Shooting with a truncated series for a quadratic-plus-quartic potential in three dimensions

(a) A particle in three dimensions has H = −∇² + V with V = 4r⁴ + r²/2 (ħ²/2m = 1). E₀ is its lowest energy with angular momentum ℓ = 1. Enclose E₀ with a few terms of a Taylor series.
(b) As in (a), with ℓ = 3.

Bounds are rounded outwards (lower ones down, upper ones up). Gaps and percentages come from the rounded numbers as printed.

(a) Writing ψ = rYf(r), with Y a spherical harmonic, makes f a radial function in 5 dimensions, with ∇²f = f″ + 4f′/r and weight r⁴.

Solve (H − E)Pφ = 0 by a series P = Σcₙrⁿ with c₀ = 1, and cut it off, leaving (H − E)Pφ = Rφ. If P > 0 and R ≥ 0, Barta's inequality gives E₀ ≥ E. If R ≤ 0 up to a first zero of P, then Pφ cut off there is a trial state, and E₀ ≤ E.

With E = 11 and φ = e^(−r²), n(n + 3)cₙ = (4n − 9)cₙ₋₂ − (7/2)cₙ₋₄ + 4cₙ₋₆. So c₂ = (−1)/10 = −1/10, c₄ = (−7/10 − 7/2)/28 = −3/20 and c₆ = (−9/4 + 7/20 + 4)/54 = 7/180. Stopping there,
  P = 7r⁶/180 − 3r⁴/20 − r²/10 + 1 = (r² − 3)²(7r²/180 + 1/12) + r²/20 + 1/4 > 0
  R = 7r¹⁰/45 − 53r⁸/72 + 367r⁶/360 = (7/45)r⁶(r² − 5/2)² + r⁸/24 + 17r⁶/360 ≥ 0
so E₀ ≥ 11.

With E = 37/3 and φ = e^(−3r²/2), n(n + 3)cₙ = (6n − 28/3)cₙ₋₂ − (17/2)cₙ₋₄ + 4cₙ₋₆. So c₂ = (8/3)/10 = 4/15 and c₄ = (176/45 − 17/2)/28 = −59/360. Stopping there,
  P(2) = 1 + 16/15 − 118/45 < 0
  −R = 59r⁸/90 − 1771r⁶/720 + 356r⁴/135 = (59/90)r⁴(r² − 2)² + 13r⁶/80 + 2r⁴/135 ≥ 0 up to r = 2
so E₀ ≤ 37/3 < 12.34.

So 11.00 ≤ E₀ ≤ 12.34, a gap of 11% of the height above the bottom of the well. Numerically (uncertified) E₀ ≈ 11.700. On the same scale the lower bound misses it by 6.0%, and the upper by 5.5%.

(b) Writing ψ = r³Yf(r), with Y a spherical harmonic, makes f a radial function in 9 dimensions, with ∇²f = f″ + 8f′/r and weight r⁸.

With E = 47/2 and φ = e^(−9r²/4), n(n + 7)cₙ = (9n − 1)cₙ₋₂ − (79/4)cₙ₋₄ + 4cₙ₋₆. So c₂ = 17/18 and c₄ = (595/18 − 79/4)/44 = 479/1584. Stopping there,
  P = 479r⁴/1584 + 17r²/18 + 1 > 0
  R = 479r⁸/396 − 1545r⁶/704 + 2177r⁴/1584 = (479/396)r⁴(r² − 1)² + 1423r⁶/6336 + 29r⁴/176 ≥ 0
so E₀ ≥ 47/2 = 23.5.

With E = 26 and φ = e^(−7r²/4), n(n + 7)cₙ = (7n − 17/2)cₙ₋₂ − (47/4)cₙ₋₄ + 4cₙ₋₆. So c₂ = (11/2)/18 = 11/36 and c₄ = (143/24 − 47/4)/44 = −139/1056. Stopping there,
  P(3) = 1 + 11/4 − 3753/352 < 0
  −R = 139r⁸/264 − 35087r⁶/12672 + 25343r⁴/6336 = (139/264)r⁴(r² − 8/3)² + 497r⁶/12672 + 4861r⁴/19008 ≥ 0 up to r = 3
so E₀ ≤ 26.

So 23.50 ≤ E₀ ≤ 26.00, a gap of 10% of the height above the bottom of the well. Numerically (uncertified) E₀ ≈ 24.331. On the same scale the lower bound misses it by 3.4%, and the upper by 6.9%.